How densely can fermions fill a Landau level with some angular momenta forbidden?

Fermions with three flavours occupy one Landau level of the infinite plane, with magnetic length 1, and m is a pair's relative angular momentum. We bound the greatest filling ν, in particles per flux quantum, at which (a) no pair has m = 0, 1 or 2; (b) no pair has m = 0, 1, 2 or 3.

Ceilings on ν are rounded up, and ratios come from the printed numbers.

The guiding centres Rⱼ have a structure factor s = ⟨|Σⱼ exp(ik·Rⱼ)|²⟩/N ≥ 0, averaged over angles and without the mean density's peak. Write x = k² and [f] = ∫s f exp(−x/2) dx. A particle has on average aₘ = 2ν − 2(−1)ᵐ + [Lₘ] ≥ 0 partners of relative angular momentum m, with Laguerre's Lₘ(x). Swapping a pair's flavours gives −(−1)ᵐ, so the SU(3) generators' structure factor, also nonnegative, has moments [Lₘ]′ = 16/3 − (4/3)aₘ for even m and −16/3 + (2/3)aₘ for odd m. A nonnegative function has a nonnegative moment, and adding amplitudes until only ν is left caps ν. Interval arithmetic proves each inequality for all x ≥ 0.

(a) a₀ = a₁ = a₂ = 0. Laughlin's Π(zᵢ − zⱼ)³, in one flavour, reaches ν = 1/3.
W = (469/750)L₀ + 0.25L₁ + 0.125L₂ = 3001/3000 − 0.5x + 0.125x²/2 ≥ 0
Y = 0.001L₀ ≥ 0

x | 0.5 | 1 | 2 | 4 | 7 | 10 | 15
W | 0.766 | 0.563 | 0.250 | 0.0003 | 0.563 | 2.250 | 7.563
Y | 0.001 | 0.001 | 0.001 | 0.001 | 0.001 | 0.001 | 0.001

So 0 ≤ [W] + [Y]′ = 1.006 − (3001/1500)ν, and ν ≤ 0.5029.

(b) a₀ = a₁ = a₂ = a₃ = 0. Halperin's state, with powers 5 (like) and 4 (unlike), reaches ν = 3/13.
W = 0.554L₀ + 0.256L₁ + 0.152L₂ + 0.043L₃ − 0.006L₅ = 0.999 − 0.659x + 0.221x²/2 + 0.017x³/6 − 0.03x⁴/24 + 0.006x⁵/120 ≥ 0

x | 0.5 | 1 | 2 | 3.2 | 7 | 10 | 14.2
W | 0.697 | 0.452 | 0.127 | 0.0003 | 0.611 | 0.792 | 0.079

So 0 ≤ [W] + 0.006a₅ = 0.826 − 1.998ν, and ν ≤ 0.4135.

Optimized ceilings on ν follow, first from the pair constraints up to a given m, and last with one group of them left out.

Constraints | (a) | (b) | Time
m ≤ 2 | 0.5001 | – | 0.03 s
m ≤ 3 | 0.5001 | 0.5001 | 0.02 s
m ≤ 5 | 0.5001 | 0.4125 | 0.04 s
m ≤ 7 | 0.4971 | 0.4016 | 0.05 s
m ≤ 11 | 0.4880 | 0.3987 | 0.1 s
m ≤ 15 | 0.4877 | 0.3968 | 0.1 s
m ≤ 19 | 0.4875 | 0.3934 | 0.1 s
m ≤ 18 without aₘ ≥ 0 | 0.5001 | 0.4163 | –
m ≤ 19 without the flavour channel | 0.4875 | 0.3985 | –

So the greatest filling lies (a) between 1/3 and 0.4875, a ratio of 1.46; (b) between 3/13 and 0.3934, a ratio of 1.70. With pair constraints alone, the relaxations' optima begin with these uncertified amplitudes, where 0 means under 0.0005:

m | 0 | 1 | 2 | 3 | 4 | 5 | 6 | 7 | 8 | 9
(a) aₘ | 0 | 0 | 0 | 4.65 | 1.21 | 0 | 0 | 0 | 0 | 0
(b) aₘ | 0 | 0 | 0 | 0 | 5.39 | 0.55 | 0 | 0 | 0 | 0